Free energy of the repulsive lattice gas on the square lattice with second neighbours

The infinite square lattice with second neighbours has a site at each integer (x,y). Sites that differ by (1,0) or (0,1) share a bond of type 1, and those that differ by (1,−1) or (1,1) share a bond of type 2. Each site holds n = 0 or 1 particles. The Boltzmann weight has a factor (1/4)^(nᵢnⱼ) for each bond of type 1, (2/3)^(nᵢnⱼ) for each bond of type 2 and 5^nᵢ for each site. Bound κ = lim Z^(1/N), where Z sums these weights on a rectangle of N sites with free boundaries. The free energy per site is −kT ln κ.

Bounds are rounded outwards (lower ones down, upper ones up), and the gaps between them come from the printed numbers.

Let λₙ and μₙ be the growth factors of Z per row on an open strip and on a cylinder, with rows of n sites. Building Z column by column instead uses a matrix S that is symmetric, because the weights are mirror symmetric. Rayleigh's principle for S, with half of a strip as trial vector, gives κ^(n−m) ≥ λₙ/λₘ for odd m < n, and tr Sⁿ gives κⁿ ≤ μₙ for even n (Calkin–Wilf).

Each growth factor is the top eigenvalue of a transfer matrix T. Rows equivalent under spatial symmetry form one class. Entry (i, j) sums the weights of all rows of class j that can follow one of class i.

Strip of 1, on 0, 1: 4T = [4 20; 4 5], so λ₁ = (9 + √321)/8 ≈ 3.3646.
Strip of 2, on 00, 01, 11: 144T = [144 1440 900; 144 660 150; 144 240 25] maps (32, 15, 8) to (33408, 15708, 8408), so 33408/32 ≤ 144λ₂ ≤ 8408/8. Numerically, λ₂ ≈ 7.2689.
Cylinder of 2, joined both ways round, on 00, 01, 11: 1296T = [1296 12960 2025; 1296 4500 225; 1296 1440 25] maps (43, 19, 11) to (324243, 143703, 83363), so 324243/43 ≤ 1296μ₂ ≤ 83363/11. Numerically, μ₂ ≈ 5.8305.
Strip of 3, on 000, 001, 010, 011, 101, 111: 5184T = [5184 51840 25920 64800 129600 40500; 5184 32400 17280 27000 32400 6750; 5184 34560 6480 10800 57600 4500; 5184 21600 4320 4500 14400 750; 5184 12960 11520 7200 8100 1125; 5184 8640 2880 1200 3600 125] maps (55, 26, 24, 13, 12, 7) to (4936140, 2329290, 2202300, 1186950, 1097235, 638555), so 2329290/26 ≤ 5184λ₃ ≤ 2202300/24. Numerically, λ₃ ≈ 17.465.
Cylinder of 3, on 000, 001, 011, 111: 46656T = [46656 699840 874800 91125; 46656 369360 226800 10125; 46656 181440 51300 1125; 46656 77760 10800 125] maps (42, 19, 10, 6) to (24551262, 11306142, 5926662, 3545742), so 24551262/42 ≤ 46656μ₃ ≤ 11306142/19. Numerically, μ₃ ≈ 12.700.

Each eigenvalue lies between a Rayleigh quotient and the largest ratio (Tv)ᵢ/vᵢ of a positive vector (Collatz–Wielandt), and what follows uses those enclosures unrounded, or the exact values. The table skips some odd n, takes the best m, and gives the least gap so far in ln κ over the estimated entropy, Δ ≈ 0.584 per site.
n | m | κ ≥ | κ ≤ | gap/Δ | time
2 | 1 | 2.1604 | 2.4147 | 19% | <0.01 s
3 | 1 | 2.2783 | – | 10% | <0.01 s
4 | 3 | 2.3294 | 2.3475 | 1.3% | <0.01 s
5 | 3 | 2.3395 | – | 0.58% | <0.01 s
6 | 5 | 2.3439 | 2.3453 | 0.10% | <0.01 s
8 | 7 | 2.34505 | 2.34516 | 0.0080% | <0.01 s
10 | 9 | 2.3451443 | 2.3451525 | 0.00060% | 0.01 s
12 | 11 | 2.34515150 | 2.34515214 | 4.7×10⁻⁵% | 0.04 s
14 | 13 | 2.345152069 | 2.345152120 | 3.7×10⁻⁶% | 0.2 s
15 | 13 | 2.345152101 | – | 1.4×10⁻⁶% | 0.1 s

Parity matters here: λ₃/λ₂ = 2.403 exceeds κ and μ₃^(1/3) = 2.333 is below κ. The trial vector may also weight the states 0, 1 along each side of the strip: (2, 1) lifts √(λ₃/λ₁) from 2.27833 to 2.34427, and (2, 1) lifts √(λ₅/λ₃) from 2.339514 to 2.345141.

Altogether 2.345152101 ≤ κ ≤ 2.345152120, so 0.8523502616 ≤ ln κ ≤ 0.8523502698. With all weights raised to the powers 1 ∓ 0.0002, μ₁₄ gives κ ≤ 2.345026338 and κ ≤ 2.345277919. As ln κ is convex in that power, chords to κ ≥ 2.345152101 bound its slope, the mean log weight per site: 0.26814 ≤ ⟨ln w⟩ ≤ 0.26825. So the entropy has 0.58410 ≤ ln κ − ⟨ln w⟩ ≤ 0.58422.